Two qubits with XX coupling, and two modes with bond and anisotropic coupling

With Pauli matrices X, Y, Z and untruncated oscillators a and b, in units of a's quantum,
H = 0.5(Z₁ + Z₂) + X₁X₂ + a†a + b†b + 0.5X₁X₂(a + a†) + [(0.5X₁ − 0.25iY₁)b† + h.c.].
Bound the ground energy E from below, by sums of squares and by constraints on the ground state's moments.

Bounds are rounded outwards (lower ones down, upper ones up). Gaps and percentages come from the printed numbers, unless stated otherwise.

H is real and commutes with Z₁Z₂(−1)^(b†b). A Ritz state with up to 8 quanta gives E ≤ −1.72064800, which is S ≈ 0.306 below the uncoupled level at −1.4142. Dropping the squares A†A with A = 0.5X₁X₂ + a and A†A with A = 0.5X₁ − 0.25iY₁ + b leaves −0.5625 + 0.25Z₁ + 0.5Z₂ + X₁X₂, so E ≥ −1.8125, a gap of 0.30 S.

Any other squares A†A may be dropped too, if what remains acts on the qubits alone. Letting A combine a, a†, b, b† and qubit operators of the same symmetry gives −1.7294, closing 90% of that gap. Further terms in A, the best pair first, with the runners-up in brackets:
Z₁Z₂b and Z₁Z₂b†: −1.7262, 94% closed (in their place, the pair with X₁X₂a would reach about −1.7263 and that with Y₁Y₂b −1.7266).
X₁X₂a and X₁X₂a†: −1.7228, 98% closed (in their place, the pair with iY₂a would reach about −1.7239 and that with Z₁X₂a −1.7239).
iY₁b and iY₁b†: −1.72165, 99% closed (in their place, the pair with Z₁X₂b would reach about −1.72165 and that with iY₂b −1.72195).
Z₂a and Z₂a†: −1.72130, 99% closed (in their place, the pair with iX₁Y₂a would reach about −1.72132 and that with X₂a −1.72146).

Pruned and rounded, such a certificate is H = R + Σ Qᵢⱼvᵢ†vⱼ, with Q positive semidefinite and given by its lower triangle:
v = (1, Z₁, X₁X₂, iX₁Y₂, a, a†, iY₁b, iY₁b†, X₁X₂a, X₁X₂a†),
Q = [0.519; 0.25, 0.306; 0.46, 0.127, 0.691; −0.159, 0, −0.25, 0.12; 0.043, −0.02, 0.107, −0.063, 0.044; 0.126, 0.02, 0.16, −0.063, 0.024, 0.044; 0.229, 0.489, 0.049, 0.034, −0.012, −0.024, 0.985; −0.021, 0.011, −0.049, 0.034, −0.024, −0.012, 0, 0.015; 0.108, 0.032, −0.321, 0.055, −0.04, −0.019, 0.008, 0.005, 0.873; 0.125, 0.032, 0.152, −0.055, 0.019, 0.04, −0.005, −0.008, −0.024, 0.039].
Expanding reproduces H's terms with oscillators, for example:
X₁b: 0.489 + 0.011 = 0.5
iY₁b: 0.229 + 0.021 = 0.25
X₁X₂a: 0.108 + 0.125 + 0.107 + 0.16 = 0.5
a†a: 0.044 + 0.044 + 0.873 + 0.039 = 1
b†b: 0.985 + 0.015 = 1
a: 0.043 + 0.126 − 0.321 + 0.152 = 0
Z₁a: −0.02 + 0.02 = 0
Z₂a: −0.055 + 0.055 = 0
iX₁Y₂a: 0.063 − 0.063 = 0
iY₁X₂a: 0.032 − 0.032 = 0
What remains is R = −1.734, so E ≥ −1.734. This short version closes 85% of the first gap.

Allowing every A that is linear in the oscillators is the same as minimizing ⟨H⟩ over moments of degree 2 with all ⟨A†A⟩ ≥ 0, and gives −1.72091. An eigenstate also has ⟨[H, O]⟩ = 0, which that optimum violates. Of the most violated cases, these four gain most, with shares from unrounded bounds:
[H, X₂b] = −0.5X₁X₂ + 0.25iY₁X₂ − X₂b + iY₂b has the mean −0.0040. Imposed alone, it closes 4.5% of what is left.
[H, X₁Z₂b] = −0.5Z₂ − 0.25Z₁Z₂ − 2iY₂b − X₁Z₂b + iY₁Z₂b − i(Y₂ab + Y₂a†b) + 0.5(Z₁Z₂b² − Z₁Z₂b†b) has the mean 0.0065. Imposed alone, it closes 4.4% of what is left.
[H, X₁b] = −0.5 − 0.25Z₁ − X₁b + iY₁b + 0.5(Z₁b² − Z₁b†b) has the mean 0.0036. Imposed alone, it closes 3.9% of what is left.
[H, Z₁X₂b] = 0.25X₁X₂ − 0.5iY₁X₂ − 2iY₁b − Z₁X₂b + iZ₁Y₂b − i(Y₁ab + Y₁a†b) − 0.5(X₁X₂b² − X₁X₂b†b) − i(Y₁X₂b² + Y₁X₂b†b) has the mean −0.0058. Imposed alone, it closes 2.9% of what is left.
A ground state has ⟨O†[H, O]⟩ ≥ 0 as well, since O cannot lower its energy. The cases that limit the fourth moments are
O = a²: ⟨X₁X₂a†²a + 2a†²a²⟩ ≤ 0.
O = ab: ⟨0.5X₁a†b†a − 0.25iY₁a†b†a + 0.5X₁X₂a†b†b + 2a†b†ab⟩ ≤ 0.
O = b²: ⟨X₁b†²b − 0.5iY₁b†²b + 2b†²b²⟩ ≤ 0.

In the table O runs over the products whose commutator fits the degree, and ⟨Oᵢ†[H, Oⱼ]⟩ is a positive matrix.
constraints | moments | lower bound | gap/S | time
degree 2: squares | 65 | −1.72091 | 8.6e-4 | 20 ms
and [H, O] | 65 | −1.72083 | 5.9e-4 | 20 ms
and O†[H, O] | 65 | −1.72083 | 5.9e-4 | 40 ms
degree 4: squares alone | 291 | −1.72091 | 8.6e-4 | 0.2 s
and O†[H, O] for O = a², ab, b² | 291 | −1.7206499 | 6.2e-6 | 0.2 s
and [H, O] | 291 | −1.7206492 | 3.9e-6 | 0.2 s
and O†[H, O] | 291 | −1.72064802 | 6.5e-8 | 0.7 s
Squares of degree 4 alone gain nothing, as their quartic terms cannot cancel. The solver's residuals are bounded with the ground state's ‖aᵏψ‖ ≤ 0.5ᵏ and ‖bᵏψ‖ ≤ 0.75ᵏ, which follow from taking those powers for O. Maximizing ⟨H⟩ under the last row's constraints gives E ≤ −1.7206479 with no trial state.

With ⟨H⟩ held below the Ritz bound, the sixth row encloses these moments of the equal mixture of ground states:
moment | first row's optimum (uncertified) | proved
⟨Z₁⟩ | −0.480 | [−0.4790, −0.4789]
⟨Z₂⟩ | −0.474 | [−0.4739, −0.4738]
⟨X₁X₂⟩ | −0.852 | [−0.8521, −0.8520]
⟨X₁b⟩ | −0.357 | [−0.3553, −0.3552]
⟨iY₁b⟩ | 0.065 | [0.0639, 0.0640]
⟨X₁X₂a⟩ | −0.399 | [−0.3986, −0.3985]
⟨a²⟩ | 0.199 | [0.1992, 0.1993]
⟨a†a⟩ | 0.187 | [0.1866, 0.1867]
⟨b†b⟩ | 0.144 | [0.1429, 0.1430]